Searching for the best lower bound from a fixed number of operators: 4 electrons in 4 orbitals of the triplet C#C[C]C#CC

The triplet C₆H₄ (SMILES C#C[C]C#CC, with its heavy atoms numbered from the left). Its heavy atoms lie along y. Bond lengths in Å: C1–C2 1.23; C2–C3 1.30. We keep 4 electrons in 4 localized ROHF/6-31G orbitals of the triplet, and freeze the other 36. Filled in the mean field: 1 = πz(C1–C2). Half filled: 2 = px(C1) − px(C3) + px(C5), 3 = pz(C1) − pz(C3) + pz(C5). Empty: 4 = πz*(C1–C2–C3).

Let a_p and b_p remove an up and a down electron from orbital p, and E_pq = a_p†a_q + b_p†b_q. Then H = Σ h_pq E_pq + ½ Σ (pq|rs) (E_pq E_rs − δ_qr E_ps) is defined by these rounded integrals, with h_pq = h_qp and (pq|rs) = (qp|rs) = (rs|pq). Any others are set to zero. That can drop small repulsion integrals, apart from their mean field, which we add to h. With that and the rounding, this H is only a model of the active space. Energies are in millihartree.
h11 = −1418, h22 = −1144, h33 = −1110, h44 = −977, h13 = 36, h14 = 80, h34 = −20
(11|11) = 439, (11|22) = 277, (11|33) = 291, (11|44) = 450, (22|22) = 341, (22|33) = 316, (22|44) = 294, (33|33) = 341, (33|44) = 308, (44|44) = 481
(12|12) = 5, (13|13) = 65, (14|14) = 109, (23|23) = 13, (24|24) = 5, (34|34) = 68
(11|13) = 38, (11|14) = −48, (11|34) = 42, (22|13) = −34, (22|14) = −2, (22|34) = −37, (33|13) = −40, (33|14) = 4, (33|34) = −42, (44|13) = 35, (44|14) = −48, (44|34) = 41
(12|23) = −3, (12|24) = 4, (13|14) = 31, (13|34) = 62, (14|34) = 26, (23|24) = −3

E₀ is the lowest energy of this finite-basis H for 4 electrons with total spin 1. ⟨H⟩ is linear in the moments γ_pq = ⟨E_pq⟩ and Γ(pq|rs) = ⟨E_pq E_rs⟩ − δ_qr γ_ps, the spin-free one- and two-electron reduced density matrices (RDMs). As H is real, we can take the state to be real, with γ_pq = γ_qp and Γ(pq|rs) = Γ(rs|pq) = Γ(qp|sr). Minimizing ⟨H⟩ over all values of the moments that meet a chosen set of necessary conditions is a semidefinite program, and gives a lower bound (the variational 2-RDM method, or bootstrap).

Our operators are the excitations E_pq, the triplet excitations M_pq = √6 b_p†a_q, the singlet pairs S_pq = b_q a_p + b_p a_q, the triplet pairs T_pq = √6 a_q a_p, the hole pairs S† and T†, and c_p = √2 a_p and c†. The square roots only clear fractions. Averaging a state over all directions of its spin leaves γ and Γ unchanged, so we always do so, for trial states too. Then γ and Γ determine the averages of our operators' products. Normal ordering gives
⟨E_pq†E_rs⟩ = δ_pr γ_qs + Γ(qp|rs)
⟨M_pq†M_rs⟩ = 3δ_pr γ_qs − Γ(qp|rs) − 2Γ(qs|rp)
⟨S_pq†S_rs⟩ = Γ(pr|qs) + Γ(ps|qr)
For holes, add 2δ_pq w_rs + 2δ_rs w_pq − δ_ps w_rq − δ_rq w_ps to each Γ(pq|rs), where w = δ − γ.

The N-representability conditions that we impose are:
- Sum rules, two for the number of electrons and one for the total spin: R = Σ γ_pp − 4, R_pq = Σ_r Γ(pq|rr) − 3γ_pq and V = Σ Γ(pq|qp) + 4 are zero.
- Box bounds: 0 ≤ γ_pp ≤ 2, 0 ≤ Γ(pp|qq) ≤ 4, and any other γ is within ±1 and Γ within ±2.
- ⟨A†A⟩ ≥ 0 for each single operator A above.
- The square O†O has ⟨O†O⟩ ≥ 0 for every real combination O of the operators in a chosen basis, so that their moment matrix ⟨A†B⟩ is positive semidefinite. It has a block for each type of operator, and the constant 1 counts as type E. Complete blocks give the P (S, T), Q (S†, T†) and G (E, M) conditions.

This H is small enough to diagonalize, so we do that first. To make a trial state, we take the main kets of the exact lowest state, and optimize and round their amplitudes. This trial state, which we don't normalize, gives an upper bound. In its kets, pq creates the singlet pair a_p†b_q† + a_q†b_p†, pp creates a_p†b_p†, and a lone p creates a_p†.
ψ = 100|11 2 3⟩ − 14|34 1 2⟩ − 12|44 2 3⟩ + 7|14 2 3⟩ − 5|33 1 2⟩ + 4|33 2 4⟩ + 3|11 2 4⟩ − 3|44 1 2⟩
Its energy is U ≈ −3310.532, and its correlation energy, counted from its first ket, is 29. The orbitals hold 1.94, 1.00, 1.00 and 0.06 electrons. By the gap we mean U minus the lower bound, and by a gain or loss a rise or fall of the lower bound. We also solve with complete blocks beforehand, and use that bound and E₀ to judge our progress and decide when to stop.

We start with the operators that act only within orbitals {1, 4} or {2, 3}:
Complete blocks: c, c†
Block E: 1, E11, E14, E22, E23, E32, E33, E41, E44
Block M: M11, M14, M22, M23, M32, M33, M41, M44
Block S: all but S12, S13, S24 and S34
Block S†: all but S12†, S13†, S24† and S34†
Block T: T14, T23
Block T†: T14†, T23†
The bound is then −5065.

We may add 14 operators, and want the smallest gap. We first choose them greedily. At each step we look for single operators or small groups that would rule out the current minimizer, and shortlist them, mainly by cheap estimates that use ψ. We try each candidate by solving again, and keep the one that raises the bound most per operator. Those that we show or work through are picked afterwards: the winner, and a sample that favours large gains and violations. Choices are made before rounding, and ties or very near ties are broken arbitrarily. Gains, losses and computed bounds follow from the rounded gaps, so a very small gain or loss shows as zero. Moments, matrix entries, weights and other diagnostics are each rounded from unrounded values, so they can disagree in the last digits, or show as zero when small. Numbers are computed in floating point unless they are called proved. Proved bounds are rounded outwards, and the windows between them come from the printed numbers, as do percentages. By the minimizer we mean the optimal moments, taken near their analytic centre if they aren't unique.

The dual solution is a certificate: it writes ⟨H⟩ as the bound plus nonnegative terms, such as weighted squares. A term's slack is its value in ψ, so the slacks add up to the gap and show where the bound, or ψ, falls short. In a tight certificate, an operator's square can therefore have a large weight only if the operator nearly annihilates ψ. A certificate's split into squares isn't unique, so squares that we quote in different places can come from different splits.

Step 1. The gap is 1754. We try 29 candidates, and show 9.
Slack in each block or other part of the certificate, leaving out any that rounds to zero: box bounds 1734, single operators 2, E 1, M 16, S 1.
Terms with most slack, taking at most one from each block: 100(2 + Γ(11|13)) has 195; 97(2 − Γ(33|34)) has 193; 94(2 + Γ(13|44)) has 186.
(a) The minimizer has Γ(13|22) = 2 (−0.07 in ψ; coefficient −68 in ⟨H⟩, counting every term with this moment), Γ(12|23) = 2 (0.01 in ψ; coefficient −6 in ⟨H⟩), γ11 = 1.90, γ13 = 0, γ33 = 1, Γ(11|22) = 1.91, Γ(12|21) = −1.00, Γ(22|33) = 0.91 and Γ(23|32) = −0.91. For O = M23 + 0.9 M21,
⟨O†O⟩ = [3γ33 − 2Γ(22|33) − Γ(23|32)] + 0.81[3γ11 − 2Γ(11|22) − Γ(12|21)] + 1.8[3γ13 − Γ(12|23) − 2Γ(13|22)] = 2.09 + 2.33 − 10.80 = −6.38, against 4.2 in ψ.
Adding M21 would constrain Γ(13|22), Γ(12|32) and Γ(12|23), whose box-bound terms have slack 91 + 12 + 12 = 115. It gains 31.
(b) The minimizer has Γ(14|43) = −2 (0.01 in ψ; coefficient 52 in ⟨H⟩), γ44 = 0.10, Γ(14|41) = −0.02 and Γ(34|43) = −0.10. For O = E14 + E34,
⟨O†O⟩ = [γ44 + Γ(14|41)] + [γ44 + Γ(34|43)] + 2Γ(14|43) = 0.08 + 0.00 − 4.00 = −3.92, against 0.11 in ψ.
Adding E34 would constrain Γ(33|34), Γ(22|34), Γ(11|34), Γ(34|44) and 2 more, whose box-bound terms have slack 193 + 170 + 147 + 138 + 207 = 855. It gains 831.
(c) The minimizer has Γ(11|13) = −2 (−0.05 in ψ; coefficient 76 in ⟨H⟩), Γ(11|11) = 1.88, Γ(11|33) = 1.89 and Γ(13|31) = −0.99. For O = M11 − M13,
⟨O†O⟩ = [3γ11 − 3Γ(11|11)] + [3γ33 − 2Γ(11|33) − Γ(13|31)] − 2[3γ13 − 3Γ(11|13)] = 0.06 + 0.21 − 12.00 = −11.73, against 0.2 in ψ.
Adding M13 would constrain Γ(11|13), Γ(13|44), Γ(11|34), Γ(13|14) and 5 more, whose box-bound terms have slack 195 + 186 + 147 + 122 + 444 = 1094. It gains 925.
Gains from other candidates: E42 → 22; E43 → 736; M13, M31 and M34 → 1579; M34 → 894; S34 → 660; S24† → 23.
We keep M13. Since M13 puts an electron into the nearly full πz(C1–C2), it nearly annihilates ψ, and its square averages to only 0.071 there. The new certificate has M13 in the square of M13 − 0.66 M14 − 0.43 M11 − 0.24 M44 + …, with weight 54, and its cross terms with M13 supply all of the coefficient 52 of Γ(14|43) in ⟨H⟩.

Step 2. The gap is 829. We try 28 candidates, and show 10.
Terms with most slack: 141(2 + Γ(34|44)) has 284; 109(2 + Γ(13|44)) has 216.
(a) The minimizer has Γ(34|44) = −2 (0.01 in ψ; coefficient 82 in ⟨H⟩), γ44 = 0.41, Γ(33|44) = 0.57, Γ(34|43) = −0.41 and Γ(44|44) = 0.26. For O = M34 − M44,
⟨O†O⟩ = [3γ44 − 2Γ(33|44) − Γ(34|43)] + [3γ44 − 3Γ(44|44)] + 6Γ(34|44) = 0.50 + 0.45 − 12.00 = −11.05, against 0.2 in ψ.
Adding M34 would constrain Γ(34|44), Γ(13|44), Γ(14|34), Γ(33|34) and 3 more, whose box-bound terms have slack 284 + 216 + 103 + 49 + 61 = 713. It gains 615.
(b) The minimizer has γ33 = 1.03 and γ34 = 0.35. For O = M44 − 0.9 M43,
⟨O†O⟩ = [3γ44 − 3Γ(44|44)] + 0.81[3γ33 − 2Γ(33|44) − Γ(34|43)] − 1.8[3γ34 − 3Γ(34|44)] = 0.45 + 1.91 − 12.69 = −10.33, against 2.2 in ψ.
Adding M43 would constrain Γ(34|44), Γ(13|44), Γ(14|34), Γ(33|34) and 3 more, whose box-bound terms have slack 284 + 216 + 103 + 49 + 61 = 713. It gains 323.
Gains from other candidates: E12 → 15; E24 → 25; E34 → 518; E43 → 341; S34 → 443; S34† → 241; T13 → 13; T34 → 125.
We keep M34. Since M34 takes an electron from the nearly empty πz*(C1–C2–C3), it nearly annihilates ψ, and its square averages to only 0.063 there. The new certificate has M34 in the square of M34 − 0.83 M14 − 0.58 M44 − 0.2 M41 + …, with weight 44, and its cross terms with M34 supply all of the coefficient 52 of Γ(14|34) in ⟨H⟩.

Step 3. The gap is 214.2. We try 28 candidates, and show 10.
(a) The minimizer has Γ(12|32) = 2 (0.00 in ψ; coefficient −6 in ⟨H⟩), γ22 = 1.01, γ33 = 1.02, Γ(11|22) = 1.32, Γ(12|21) = −0.12, Γ(22|33) = 0.98 and Γ(23|32) = −0.75. For O = M12 + 0.9 M23,
⟨O†O⟩ = [3γ22 − 2Γ(11|22) − Γ(12|21)] + 0.81[3γ33 − 2Γ(22|33) − Γ(23|32)] − 5.4Γ(12|32) = 0.51 + 1.50 − 10.80 = −8.79, against 1.7 in ψ.
Adding M12 gains 10.1.
(b) The minimizer has Γ(22|34) = 1.56 (0.05 in ψ; coefficient −74 in ⟨H⟩), Γ(34|43) = −0.68 (0.00 in ψ; coefficient 68 in ⟨H⟩), γ44 = 0.68 and Γ(22|22) = 0.05. For O = E34 − 0.7 E22,
⟨O†O⟩ = [γ44 + Γ(34|43)] + 0.49[γ22 + Γ(22|22)] − 1.4Γ(22|34) = 0.00 + 0.52 − 2.18 = −1.66, against 0.48 in ψ.
Adding E34 gains 87.3.
(c) The minimizer has Γ(11|13) = −0.90 (−0.05 in ψ; coefficient 76 in ⟨H⟩), γ11 = 1.29 (1.94 in ψ), Γ(11|11) = 0.91, Γ(11|33) = 1.31 and Γ(13|31) = −1.01. For O = M11 − 0.8 M31,
⟨O†O⟩ = [3γ11 − 3Γ(11|11)] + 0.64[3γ11 − 2Γ(11|33) − Γ(13|31)] + 4.8Γ(11|13) = 1.14 + 1.45 − 4.32 = −1.73, against 1.7 in ψ.
Adding M31 gains 38.8.
Gains from other candidates: E13 → 80.5; E21 and E24 → 23.0; M12, M21 and M42 → 28.7; M24 → 10.0; S13 → 61.3; S34† → 65.7; T24 → 23.8.
We keep E34.

Step 4. The gap is 126.9. We try 25 candidates.
Terms with most slack: the square of M14 − 0.66 M13 + 0.6 M11 − 0.58 M34 + … with weight 40 has 36; the square of E34 + 0.46 E44 + 0.33 E11 − 1.05 + … with weight 63 has 16; 6.0(2 − Γ(12|32)) has 12.
The off-diagonal moments that lower the minimizer's energy most, relative to ψ, are Γ(13|34) = −0.84 (−0.23 in ψ; coefficient 124 in ⟨H⟩), Γ(11|13) = −1.03 (−0.05 in ψ; coefficient 76 in ⟨H⟩) and γ13 = −0.69 (−0.07 in ψ; coefficient 72 in ⟨H⟩).
As a check, we then solve for each operator not yet in block E, with these gains: E12 → 10.8; E13 → 63.9; E21 → 9.6; E24 → 11.1; E31 → 43.5; E42 → 10.2; E43 → 17.4.
And for each not yet in block M: M12 → 9.9; M21 → 9.9; M24 → 10.0; M31 → 23.6; M42 → 7.3; M43 → 27.8.
And for each not yet in block S: S12 → 0.0; S13 → 39.9; S24 → 0.0; S34 → 26.2.
And for each not yet in block S†: S12† → 4.7; S13† → 48.3; S24† → 0.8; S34† → 33.8.
And for each not yet in block T: T12 → 0.0; T13 → 2.1; T24 → 0.0; T34 → 6.1.
And for each not yet in block T†: T12† → 1.2; T13† → 0.0; T24† → 0.0; T34† → 1.3.
The best of these is also the best of our candidates. We keep E13.

In tables, O combines the new operators, and perhaps some already in the basis, so that its square has a negative average at the minimizer.

Step 5. The gap is 63.0. We try 20 candidates, and show 6.
Terms with most slack: the square of E13 + 0.99 E34 + 0.82 E11 − 1.47 + … with weight 72 has 15; the square of M14 − 0.32 M33 + 0.14 M11 − 0.09 M41 + … with weight 102 has 14; 6.0(2 − Γ(12|32)) has 12.
Off the diagonal, the energy is lowered most by Γ(13|34) = −0.47 (−0.23 in ψ; coefficient 124 in ⟨H⟩), Γ(13|14) = −0.41 (−0.03 in ψ; coefficient 62 in ⟨H⟩) and Γ(12|32) = 2 (0.00 in ψ; coefficient −6 in ⟨H⟩).
The minimizer has Γ(23|24) = 2 (0.00 in ψ; coefficient −6 in ⟨H⟩), Γ(22|22) = 0.00, Γ(33|44) = 0.11 and Γ(34|43) = 0.00. For O = S22 − S34,
⟨O†O⟩ = 2Γ(22|22) + [Γ(33|44) + Γ(34|43)] − 4Γ(23|24) = 0.00 + 0.11 − 8.00 = −7.89, against 0.06 in ψ.
Adding S34 gains 13.6.
Other candidates:
add | O | ⟨O†O⟩ | in ψ | gain
E12 | E12 − E23 | −4.0 | 0.04 | 12.0
E31 | E14 + E34 + 0.8 E31 | −0.50 | 0.33 | 19.5
M12 | M12 + 0.9 M23 | −8.9 | 1.7 | 10.4
M24 | M24 + 0.9 M32 | −8.9 | 1.7 | 10.4
S24 | S23 − S24 | −0.52 | 0.018 | 0.5
We keep E31. To see why E34 and E31 go together, note that E34|34 1 2⟩ = 2 E31|11 2 3⟩ and E34|14 2 3⟩ = E31|11 2 3⟩. In ψ, |34 1 2⟩, |14 2 3⟩ and |11 2 3⟩ have amplitudes −14, 7 and 100, so they cancel in E34 + 0.21 E31. Its square averages to 0.0078 in ψ, against 0.058 for E34 alone. The new certificate has E31 in the square of E34 + 0.71 E13 + 0.57 E14 + 0.34 E31 + …, with weight 99, and its cross terms with E31 supply 38 of the coefficient 62 of Γ(13|14) in ⟨H⟩.

Steps 6 to 10, showing only what we keep:
step | gap | add | O | ⟨O†O⟩ | in ψ | gain
6 | 43.5 | S13 | S22 − 0.9 S13 | −6.4 | 0.81 | 15.8
7 | 27.71 | S34 | S22 − S34 | −7.9 | 0.06 | 15.67
8 | 12.04 | E43 | E13 + 0.3 E43 | −0.060 | 0.016 | 5.32
9 | 6.72 | E12 | E12 − E32 | −0.41 | 0.019 | 1.16
10 | 5.56 | M31 | M14 − 0.14 M33 − 0.14 M41 − 0.07 M31 | −0.011 | 0.014 | 0.70

With 10 operators added, the bound is −3315.39 and the gap is 4.86. We stop here, because the gap is already small enough. From now on we allow only 10 operators, instead of 14.

Later choices can make earlier ones redundant, so we next try swaps. We take out each of the added operators in turn, try up to 20 likely others in its place, and list the best of them. For up to seven rounds we make the best swap, unless it gains very little. After the first round, a table may show only the best swap and a random sample of the others.

Swap 1. The gap is 4.86.
Slack by part: single operators 0.80, E 0.85, M 2.51, S 0.54, S† 0.16.
Terms with most slack: the square of M14 + 0.29 M11 − 0.28 M44 − 0.22 M34 + … with weight 80 has 1.8; the square of S14 − 0.52 S34 − 0.49 S44 − 0.23 S13 + … with weight 73 has 0.5.
take out | gap without it | put in | gap then
E12 | 5.78 | E24 | 5.03
E13 | 17.15 | S13† | 12.93
E31 | 7.17 | S24 | 6.51
E34 | 10.95 | S13† | 8.49
E43 | 9.46 | E24 | 8.59
M13 | 4.97 | S24 | 4.22
M31 | 5.56 | S34† | 5.02
M34 | 16.43 | E24 | 4.10
S13 | 6.49 | E24 | 5.01
S34 | 17.63 | E24 | 4.46
Without M34, the minimizer has Γ(23|42) = 2 (−0.04 in ψ; coefficient −6 in ⟨H⟩), γ33 = 1.00, γ34 = 0.06, γ44 = 0.07, Γ(23|32) = −1.00 and Γ(24|42) = −0.06. For O = E23 − E24,
⟨O†O⟩ = [γ33 + Γ(23|32)] + [γ44 + Γ(24|42)] − 2[γ34 + Γ(23|42)] = 0.00 + 0.01 − 4.12 = −4.11, against 0.02 in ψ.
We swap M34 for E24.

Swap 2. The gap is 4.10.
take out | gap without it | put in | gap then
E13 | 20.02 | S13† | 12.79
E24 | 16.43 | S24 | 4.11
M13 | 4.43 | E21 | 3.98
M31 | 5.87 | S34† | 4.97
S13 | 5.84 | M43 | 4.64
Without M13, the minimizer has Γ(24|42) = −0.065 (−0.040 in ψ; coefficient 5 in ⟨H⟩), Γ(12|24) = −0.119 (−0.08 in ψ; coefficient 8 in ⟨H⟩), γ11 = 1.93, γ14 = −0.001, γ44 = 0.065 and Γ(12|21) = −1. For O = E24 + 0.1 E21,
⟨O†O⟩ = [γ44 + Γ(24|42)] + 0.01[γ11 + Γ(12|21)] + 0.2[γ14 + Γ(12|24)] = 0.0000 + 0.0093 − 0.0240 = −0.0147, against 0.014 in ψ.
We swap M13 for E21.

Swap 3. The gap is 3.98.
take out | gap without it | put in | gap then
E12 | 4.82 | S12† | 4.09
E13 | 36.0 | S13† | 13.46
E34 | 34.6 | S13† | 11.75
E43 | 10.76 | S13† | 7.97
S34 | 4.57 | S13† | 3.81
Without S34, the minimizer has Γ(13|41) = −0.058 (−0.039 in ψ; coefficient 62 in ⟨H⟩) and γ34 = 0.068 (0.049 in ψ; coefficient −40 in ⟨H⟩). For A = S14†, B = S13† and C = S11†,
⟨A†A⟩ = 2 − γ11 − γ44 + Γ(11|44) + Γ(14|41) = 0.002
⟨A†B⟩ = −γ34 + Γ(11|34) + Γ(13|41) = −0.052, ⟨B†B⟩ = 2 − γ11 − γ33 + Γ(11|33) + Γ(13|31) = 0.06
⟨A†C⟩ = −2γ14 + 2Γ(11|14) = 0.00, ⟨B†C⟩ = −2γ13 + 2Γ(11|13) = 0.08, ⟨C†C⟩ = 4 − 4γ11 + 2Γ(11|11) = 0.12
So O = A + 0.8B − 0.4C has ⟨O†O⟩ = −0.075, against 0.015 in ψ.
We swap S34 for S13†.

Swap 4. The gap is 3.81.
take out | gap without it | put in | gap then
E12 | 4.68 | S12† | 3.82
E13 | 29.56 | S34 | 13.46
E21 | 4.30 | M43 | 3.83
E24 | 28.43 | E42 | 4.57
E31 | 11.25 | S34 | 7.94
E34 | 102.6 | S34 | 11.75
E43 | 10.84 | S34† | 7.49
M31 | 5.33 | S34† | 4.80
S13 | 5.69 | M43 | 4.93
S13† | 4.57 | S34 | 3.98
These swaps would gain very little, if anything, so we stop.

A greedy search favours the blocks that it has already opened. So for each block that lacks more than 4 operators at the start, we also try filling it first, and using the others only once it stops gaining. In both stages we undo any last steps that gain little per operator. These are the operators picked, with the gap after each:
Block E first: E34 → 923; E13 → 88.5; E24 → 63.6; E12 → 39.6; E31 → 20.08; E43 → 7.51; E42 → 6.25; E21 → 6.01; S34† → 5.26; S13 → 4.94.
Block M first: M13 → 829; M34 → 214.2; M31 → 175.4; M43 → 155.3; M24 → 139.9; M12 → 119.2; E34 → 57.2; E13 → 24.21; E31 → 14.61; E43 → 8.37.
We also try a beam search, with a tighter shortlist. It extends each basis by only its most promising candidates, and keeps the best four such bases of each size, counting those with equal gaps as one. It picks these, with the gap after each: E34 → 923; E13 → 88.5; E24 → 63.6; E12 → 39.6; E31 → 20.08; E43 → 7.51; S13 → 6.28; M31 → 5.33; S13† → 4.30; E21 → 3.81.

We can also work downwards, by completing blocks and then repeatedly dropping the new operators that the certificate needs least, until few enough are left:
blocks completed | new operators | gap with them all | left after pruning | gap
all | 32 | 2.878 | E13, E24, E31, E34, E43, M31, S13, S12†, S24†, S34† | 4.61

The best choice that we kept is E12, E13, E21, E24, E31, E34, E43, M31, S13 and S13†, with a gap of 3.81 against the greedy 4.86. It has 7 operators in common with the greedy choice.

Completing every block, which gives all of P, Q and G, would leave a gap of 2.878. Adding the T1 and T2 conditions as well, ⟨O†O + OO†⟩ ≥ 0 for every cubic O, would leave 0.126.

For a proof in whole numbers, we take the conditions that we chose, and leave out operators or split blocks wherever that loses little. We then search for whole numbers near their sum-of-squares certificate for 20⟨H⟩, by lattice reduction and simulated annealing, having found nothing good enough for 10⟨H⟩. Each Gram matrix Z below is given by its lower triangle. It is positive semidefinite, since in Gaussian elimination no pivot is negative, and a zero pivot has only zeros beside it, and so Σ Z_AB ⟨A†B⟩ ≥ 0.

1: 12066
E44: −5437 2471
E11: −5370 2454 2460
E34: −2851 1387 1492 2049
E13: −2468 1194 1277 1824 1723
E14: 936 −423 −407 507 667 1037
E33: −1396 563 486 −76 −30 −94 424
E43: −345 173 191 386 381 216 −24 91
E31: −416 205 225 403 370 167 −22 84 85
E41: −13 10 17 174 189 178 −14 51 44 35
Pivots: 12066, 21, 14, 654, 83, 32, 0.10, 0.17, 0.12, 0.04

E24: 652
E12: 356 639
E23: −60 −74 605
E32: −60 −96 130 207
E21: 80 42 36 0 13
Pivots: 652, 445, 596, 169, 0.03

M14: 1936
M44: −418 99
M33: −264 57 36
M41: −264 57 36 36
M31: −88 19 12 12 4
Pivots: 1936, 8.8, 0, 0, 0

S14: 2870
S44: −779 277
S33: −254 128 88
S22: −138 25 0 34
S13: −207 71 34 7 19
S11: −131 47 22 4 12 8
Pivots: 2870, 66, 12, 25, 0.28, 0.01

S14†: 762
S33†: −80 200
S11†: −134 118 88
S13†: 128 −50 −43 29
S44†: −16 19 13 −6 2
Pivots: 762, 192, 8.1, 0.47, 0.01

Sum rules: −13148 R + 2014 R11 − 1360 R13 − 80 R14 + 3526 R22 + 2794 R33 − 1480 R34 + 2354 R44 − 276 V
Subtract the averages of all these from 20⟨H⟩. For example, these coefficients of 20⟨H⟩ split as follows:
γ13: 1440 = −3084 (E) + 72 (M) + 372 (S†) + 4080 (sum rules)
Γ(11|34): 1680 = 3366 (E) − 48 (M) − 414 (S) + 256 (S†) − 1480 (sum rules)
Γ(12|21): 100 = 652 (E) − 552 (sum rules)
Γ(13|22): −1360 = −1360 (sum rules)
Γ(13|31): 1300 = 1808 (E) − 4 (M) + 19 (S) + 29 (S†) − 552 (sum rules)
Γ(13|33): −1600 = −104 (E) − 72 (M) + 136 (S) − 200 (S†) − 1360 (sum rules)
Γ(13|34): 2480 = 1568 (E) + 912 (M)
Γ(14|14): 2180 = 356 (E) + 1584 (M) + 188 (S) + 52 (S†)
Γ(23|32): 260 = 812 (E) − 552 (sum rules)
The remainder is −66296 + 36Γ(11|44) + 92Γ(22|22), which by the box bounds is at least −66296.
So E₀ ≥ −66296/20. The computed bound was −3314.34, so this shorter proof gives up 0.46.

With the trial state, we have proved −3314.80 ≤ E₀ ≤ −3310.53, a window of 4.27, or 15% of ψ's correlation energy. Our earlier diagonalization gave E₀ ≈ −3310.66, so the lower bound is off by 4.14 and the upper by 0.13.